Lattice gas on the lattice of corner-sharing octahedra, with a hard core, V₂, V₂′ and V₃

The infinite lattice of corner-sharing octahedra consists of the integer points (x, y, z) with exactly one odd coordinate, with metric R² = x² + y² + z². Each site has an occupation n = 0 or 1, and H = Σ V nᵢnⱼ, counting each pair once, with couplings labelled by symmetry class. No two particles may form a pair of class 1.

class | R² | example | pairs per site
1 | 2 | (1,0,0) to (0,1,0) | 4
2 | 4 | (0,1,0) to (2,1,0), ends share 2 class-1 neighbours | 2
2′ | 4 | (−1,0,0) to (1,0,0), ends share 4 class-1 neighbours | 1
3 | 6 | (2,1,0) to (0,0,1) | 8

Bound the least energy per site E₀ at each density θ from 0 to close packing, for (V₂, V₂′, V₃) = (2, −1, −1), (8, 3, 1), (8, 5, 2), (5, 5, 3), (3, −2, 1) and (−8, 7, 4).

With spatial averages θ = ⟨n⟩ and P = ⟨nᵢnⱼ⟩, the energy per site is E = 2V₂P₂ + V₂′P₂′ + 8V₃P₃. An inequality that holds in every state of a small cluster can be averaged over all the cluster's symmetry images. That makes it a linear constraint on these moments in any configuration, periodic or not. Below, a, b, c, … are the values on a cluster's sites, in order, and brackets give the classes of their pairs. Coexisting domains of two structures attain the chord between their points (θ, E). Kanamori's method proves a chord to be E₀ by writing E minus the chord as a sum of nonnegative terms.

For (2, −1, −1), E = 4P₂ − P₂′ − 8P₃. A search of periodic cells suggests these structures, with moments (θ, P₂, P₂′, P₃):
I: the empty lattice; (0, 0, 0, 0); E = 0
II: particles only at (2,1,0), (2,3,0), (0,0,1), (1,2,2), (3,2,2), (0,0,3), with periods (4,0,0), (0,4,0), (0,0,4) (24-site cell, space group Pm-3n); (1/4, 0, 1/4, 1/8); E = −5/4
III: particles only where 2x + z ≡ 0 mod 4 (6-site cell, space group P4₂/mmc); (1/3, 1/6, 1/3, 1/6); E = −1

On the pair a (−1,0,0), b (1,0,0) [in class 2′], L₁ = ⟨b(1−a)⟩ = θ − P₂′ ≥ 0.
On the triangle a (2,1,0), b (1,2,0), c (0,0,1) [ab excluded; ac, bc in class 3], the integer N = a+b−c has ⟨N⟩ = θ and ⟨N²⟩ = 3θ − 4P₃, so N(N−1) ≥ 0 gives L₂ = θ − 2P₃ ≥ 0.
Chord I–II is exact, as E + 5θ = L₁ + 4L₂ + 4P₂ ≥ 0.
On the square a (1,0,0), b (0,1,0), c (2,1,0), d (1,2,0) [ab, ac, bd, cd excluded; ad, bc in 2], N = a+b+c+d has ⟨N⟩ = 4θ and ⟨N²⟩ = 4θ + 4P₂, so (N−1)(N−2) ≥ 0 gives L₃ = 1 − 4θ + 2P₂ ≥ 0.
Chord II–III is exact, as E − (3θ − 2) = L₁ + 4L₂ + 2L₃ ≥ 0.
On (1,0,0), (0,1,0), (0,0,1) [all pairs excluded], only one particle fits, so L₄ = 1 − 3θ ≥ 0.
Also 1/3 − θ = (1/3)L₄, so III is close-packed.

So at chemical potential μ the ground state has θ = 1/4 for −5 < μ < 3. A linear program at fixed θ also bounds E₀, starting from the range that the one-site moment leaves each term alone (Fréchet's inequalities). The table gives its bound at the θ of II and III as larger clusters are admitted, and the worst gap there, relative to |E| = 5/4 of II.

θ | 1/4 | 1/3 | gap
each term alone (Fréchet) | −9/4 | −3 | 160%
plus L on ≤ 3 sites | −5/4 | −5/3 | 53%
plus L on ≤ 4 sites | −5/4 | −1 | 0

For (8, 3, 1), E = 16P₂ + 3P₂′ + 8P₃. The candidates are:
I: θ = 0, E = 0
IV: particles only at (0,0,1), with periods (2,2,0), (2,0,2), (0,2,2) (6-site cell, space group I4/mmm); (1/6, 0, 0, 0); E = 0
V: particles only at (0,0,−1), (2,1,0), (0,3,0), (0,0,1), (1,2,2), (3,2,2), with periods (4,0,0), (2,4,0), (2,0,4) (24-site cell, space group I4/mcm); (1/4, 0, 1/6, 1/8); E = 3/2
III: θ = 1/3, E = 5

Chord I–IV is exact, as E = 16P₂ + 3P₂′ + 8P₃ ≥ 0.
On the regular octahedron a (0,0,−1), b (0,−1,0), c (−1,0,0), d (1,0,0), e (0,1,0), f (0,0,1) [ab, ac, ad, ae, bc, bd, bf, ce, cf, de, df, ef excluded; af, be, cd in 2′], N = a+b+c+d+e+f has ⟨N⟩ = 6θ and ⟨N²⟩ = 6θ + 6P₂′, so (N−1)(N−2) ≥ 0 gives L₅ = 1 − 6θ + 3P₂′ ≥ 0.
On a (1,0,0), b (0,1,0), c (2,1,0), d (1,2,0), e (0,0,1), f (2,0,1) [ab, ac, ae, af, bd, be, cd, cf excluded; ad, bc, ef in 2; bf, ce, de, df in 3], N = a+b+c+d+e+f has ⟨N⟩ = 6θ and ⟨N²⟩ = 6θ + 6P₂ + 8P₃, so (N−1)(N−2) ≥ 0 gives L₆ = 1 − 6θ + 3P₂ + 4P₃ ≥ 0.
Chord IV–V is exact, as E − (18θ − 3) = L₅ + 2L₆ + 10P₂ ≥ 0.
On a (1,0,0), b (0,1,0), c (2,1,0), d (0,0,1), e (2,0,1) [ab, ac, ad, ae, bd, ce excluded; bc, de in 2; be, cd in 3], N = a+b+c+d+e has ⟨N⟩ = 5θ and ⟨N²⟩ = 5θ + 4P₂ + 4P₃, so (N−1)(N−2) ≥ 0 gives L₇ = 1 − 5θ + 2P₂ + 2P₃ ≥ 0.
Chord V–III is exact, as E − (42θ − 9) = 4L₃ + L₅ + 4L₇ ≥ 0.
So θ = 1/6 for 0 < μ < 18 and θ = 1/4 for 18 < μ < 42. At θ = 1/3 the linear program's bound, with Fréchet's inequalities always kept, drops from 5 to 4 without L₅ and 14/3 without L₇. No other single L matters there.

For (8, 5, 2), E = 16P₂ + 5P₂′ + 16P₃. The candidates are:
I: θ = 0, E = 0
IV: θ = 1/6, E = 0
V: θ = 1/4, E = 17/6
VI: particles only where x ≡ 1 mod 2 (3-site cell, space group P4/mmm); (1/3, 1/3, 1/3, 0); E = 7

Chord I–IV is exact, as E = 16P₂ + 5P₂′ + 16P₃ ≥ 0.
Chord IV–V is exact, as E − (34θ − 17/3) = (5/3)L₅ + 4L₆ + 4P₂ ≥ 0.
Chord V–VI is exact, as E − (50θ − 29/3) = (5/3)L₅ + 8L₇ ≥ 0.
So θ = 1/6 for 0 < μ < 34 and θ = 1/4 for 34 < μ < 50. At θ = 1/3 the linear program's bound drops from 7 to 16/3 without L₅ and 19/3 without L₇. No other single L matters there.

For (5, 5, 3), E = 10P₂ + 5P₂′ + 24P₃. The candidates are:
I: θ = 0, E = 0
IV: θ = 1/6, E = 0
VI: θ = 1/3, E = 5

Chord I–IV is exact, as E = 10P₂ + 5P₂′ + 24P₃ ≥ 0.
Chord IV–VI is exact, as E − (30θ − 5) = (5/3)L₅ + (10/3)L₆ + (32/3)P₃ ≥ 0.
So θ = 1/6 for 0 < μ < 30. At θ = 1/3 the linear program's bound drops from 5 to 10/3 without L₅. No other single L matters there.

For (3, −2, 1), E = 6P₂ − 2P₂′ + 8P₃. The candidates are:
I: θ = 0, E = 0
VII: particles only where y + z ≡ 0 mod 4 (6-site cell, space group P4/mmm); (1/6, 0, 1/6, 0); E = −1/3
VI: θ = 1/3, E = 4/3

Chord I–VII is exact, as E + 2θ = 2L₁ + 6P₂ + 8P₃ ≥ 0.
Chord VII–VI is exact, as E − (10θ − 2) = 2L₁ + 2L₆ ≥ 0.
So θ = 1/6 for −2 < μ < 10.

For (−8, 7, 4), E = −16P₂ + 7P₂′ + 32P₃. The candidates are:
I: θ = 0, E = 0
VIII: particles only where z ≡ 1 mod 4 (6-site cell, space group P4/mmm); (1/6, 1/6, 0, 0); E = −8/3
VI: θ = 1/3, E = −3

On (0,1,0), (2,1,0) [in class 2], L₈ = ⟨b(1−a)⟩ = θ − P₂ ≥ 0.
Chord I–VIII is exact, as E + 16θ = 16L₈ + 7P₂′ + 32P₃ ≥ 0.
Chord VIII–VI is exact, as E − (−2θ − 7/3) = (7/3)L₅ + 16L₈ + 32P₃ ≥ 0.
So θ = 1/6 for −16 < μ < −2. At θ = 1/3 the linear program's bound drops from −3 to −16/3 without L₅. No other single L matters there.

The searches whose results were kept took 0.04 s, with candidate clusters and inequalities already listed.